Casimir inequalities for the spin-(1, 1, ½, 3/2) Heisenberg ladder with columnar dimerization

Each cell n ∈ ℤ has spins aₙ, bₙ, cₙ and dₙ of lengths 1, 1, ½ and 3/2 (ħ = 1), and

H = Σₙ [2 (aₙ·cₙ + bₙ·dₙ) − 3 (cₙ·aₙ₊₁ + dₙ·bₙ₊₁) + aₙ·bₙ + cₙ·dₙ].

Bound the ground-state energy per cell, e, in exact rationals by adding angular momenta.

Bounds and percentage ranges are rounded outwards (lower ends down, upper ends up). The gap and percentages come from the printed bounds.

Averaged over n, let x = ⟨aₙ·cₙ⟩, y = ⟨bₙ·dₙ⟩, z = ⟨cₙ·aₙ₊₁⟩, u = ⟨dₙ·bₙ₊₁⟩, v = ⟨aₙ·bₙ⟩ and w = ⟨cₙ·dₙ⟩, so that e = 2x + 2y − 3z − 3u + v + w. A block here is two groups of spins, with one coupling inside each and one between them. The pairs in a group of total length A add up to [A(A + 1) − Σs(s + 1)]/2, and groups of lengths A ≥ B have a scalar product in [−B(A + 1), AB]. A block's lowest level is a linear inequality on the means, and a linear program combines these.

Single bonds give x ≥ −1, y ≥ −5/2, z ≤ 1/2, u ≤ 3/2, v ≥ −2 and w ≥ −5/4, so e ≥ −2 − 5 − 3/2 − 9/2 − 2 − 5/4 = −65/4 = −16.25.

Blocks of three spins:
- c₁·(a₁ + d₁) ≥ −½×(5/2 + 1), so x + w ≥ −7/4 (the last optimum had −9/4).
- b₁·(a₁ + d₁) ≥ −1×(5/2 + 1), so y + v ≥ −7/2 (was −9/2).
Then e = x + (x + w) + y + (y + v) − 3z − 3u ≥ −1 − 7/4 − 5/2 − 7/2 − 3/2 − 9/2 = −59/4 = −14.75. An optimal point is x = −1, y = −5/2, z = 1/2, u = 3/2, v = −1, w = −3/4. Such blocks of four, five or six gain nothing in x, y, z, u, v and w alone.

All two-group blocks of up to six among seven consecutive spins (ordered a₁, b₁, c₁, d₁, a₂, …), with 24 unknowns, stay at −59/4.

From above, take products of blocks in which two groups at full length are coupled to their least total spin. The projection theorem gives the moments, and a bond between blocks has their product. Periods of 1 and 2 cells were searched.
- Single spins, repeated every two cells: point a₁, d₁, b₂, c₂ up and b₁, c₁, a₂, d₂ down. Then x = −1/2, y = −3/2, z = 1/2, u = 3/2, v = −1 and w = −3/4, so e ≤ −47/4 = −11.75.
- Pairs: nothing lower was found.
- Up to five spins: nothing lower was found.

Numerically, weighted clusters of 9 spins certify e ≥ −13.555 (0.3 s for the best cluster tried), and a matrix-product state of bond dimension 32 certifies e ≤ −13.079 (1 s). The gap between the rational bounds −59/4 and −47/4 is 3.00, about 23% of |e| ≈ 13.079. By the numerical bounds, the rational lower bound's own error is 39 to 56% of that gap.

The matrix-product state has x = −0.740, y = −1.994, z = 0.458, u = 1.403, v = −1.171 and w = −0.858 (uncertified). Its excess over −59/4, which includes its own error, is the sum of each inequality's slack times its multiplier:

inequality | slack | multiplier | product
x ≥ −1 | 0.260 | 1 | 0.260
x + w ≥ −7/4 | 0.152 | 1 | 0.152
y ≥ −5/2 | 0.506 | 1 | 0.506
y + v ≥ −7/2 | 0.335 | 1 | 0.335
z ≤ 1/2 | 0.042 | 3 | 0.126
u ≤ 3/2 | 0.097 | 3 | 0.291

These products, from the rounded means, add up to 1.670.

With coupling J on the v and w bonds, e = 2x + 2y − 3z − 3u + Jv + Jw. The inequalities above give:

J | optimal x, y, z, u, v, w | e ≥
0 to 2 | −1, −5/2, 1/2, 3/2, −1, −3/4 | −13 − (7/4)J
2 to 12 | −1/2, −3/2, 1/2, 3/2, −2, −5/4 | −10 − (13/4)J